Two strictly correlated electrons in a Gaussian cloud

In continuous three-dimensional space, two electrons have a density ρ ∝ exp(−r²). Pairs at distance d repel with w = 1/d. V is the least mean repulsion of any plan, a joint distribution of the two positions with density ρ.

Bounds on the repulsion are rounded outwards (lower ones down, upper ones up). Percentages come from the printed numbers, and the most that a wavefunction can save is rounded up.

The distance is at most r₁ + r₂, with equality on opposite sides of the centre. Its mean is therefore at most ∫rρ ≈ 2.256, and as w is falling and convex, V ≥ w(∫rρ) ≥ 0.443. Placing the second electron at −r₁ gives V ≤ ∫ρ/(4r) ≤ 0.565. Convexity also makes it best to match small radii with large ones, since swapping partners brings two distances closer together whenever one pair has both larger radii. With N(r) the mean number within r, the optimal plan has N(r₁) = t and N(r₂) = 2 − t, for t uniform in (0, 1). The two radii meet at r = 1.09.

To bound its energy, cut t into K equal slices. Since w is convex, a pair's mean repulsion in a slice is at least w at its mean distance (Jensen), and at most the chord of w there, drawn across all distances that the positions' ranges allow (w at the least, if they are unbounded). For K = 5, with the chords from unrounded radii:
t | inner radius | outer radius | mean distance | repulsion ≥ | ≤
0 to 0.2 | 0 to 0.541 | 1.77 to ∞ | 0.3974 + 2.044 | 0.409 | 0.566
0.2 to 0.4 | 0.541 to 0.709 | 1.52 to 1.77 | 0.6293 + 1.635 | 0.441 | 0.446
0.4 to 0.6 | 0.709 to 0.844 | 1.35 to 1.52 | 0.7779 + 1.435 | 0.451 | 0.455
0.6 to 0.8 | 0.844 to 0.967 | 1.21 to 1.35 | 0.906 + 1.28 | 0.457 | 0.459
0.8 to 1 | 0.967 to 1.09 | 1.09 to 1.21 | 1.027 + 1.150 | 0.459 | 0.461

Averaging over the slices, with the last upper bound standing for V in gap/V:
K | V ≥ | V ≤ | gap/V | time
1 | 0.443 | 0.920 | 107% | <0.01 s
2 | 0.443 | 0.583 | 32% | <0.01 s
5 | 0.4434 | 0.4774 | 7.7% | <0.01 s
20 | 0.4440 | 0.4485 | 1.0% | 0.02 s
100 | 0.44414 | 0.44463 | 0.11% | 0.09 s
500 | 0.444150 | 0.444210 | 0.014% | 0.4 s

The dual certificate is the Kantorovich potential u, with u′(r) = w′(r + f), where f is the partner's radius, and u(∞) = 0. Then u(r₁) + u(r₂) − w(d) is greatest on the plan, where it equals 0.838, so V = ∫ρu − 0.838. Uncertified values:
r | N(r) | f | w(r + f) | u(r) | u(f)
0.19 | 0.010 | 2.532 | 0.367 | 0.818 | 0.387
0.33 | 0.051 | 2.16 | 0.402 | 0.798 | 0.443
0.49 | 0.154 | 1.85 | 0.427 | 0.770 | 0.496
0.63 | 0.298 | 1.63 | 0.442 | 0.743 | 0.537
0.74 | 0.444 | 1.48 | 0.450 | 0.721 | 0.567
0.84 | 0.594 | 1.36 | 0.455 | 0.701 | 0.592
0.94 | 0.756 | 1.243 | 0.458 | 0.680 | 0.616
1 | 0.855 | 1.18 | 0.459 | 0.668 | 0.630
1.1 | 1.020 | 1.075 | 0.460 | 0.646 | 0.652
1.3 | 1.327 | 0.890 | 0.457 | 0.604 | 0.691
1.5 | 1.575 | 0.727 | 0.449 | 0.563 | 0.724
1.9 | 1.870 | 0.462 | 0.423 | 0.487 | 0.775

Two independent electrons with this density would repel by half the Hartree energy, 0.7979. Keeping one inside r = 1.09 and one outside, at random angles, gives the outer one's ⟨1/r⟩ = 0.6914, which gains 30% of the possible saving. No wavefunction with this density can save more than 44.4% of the 0.7979.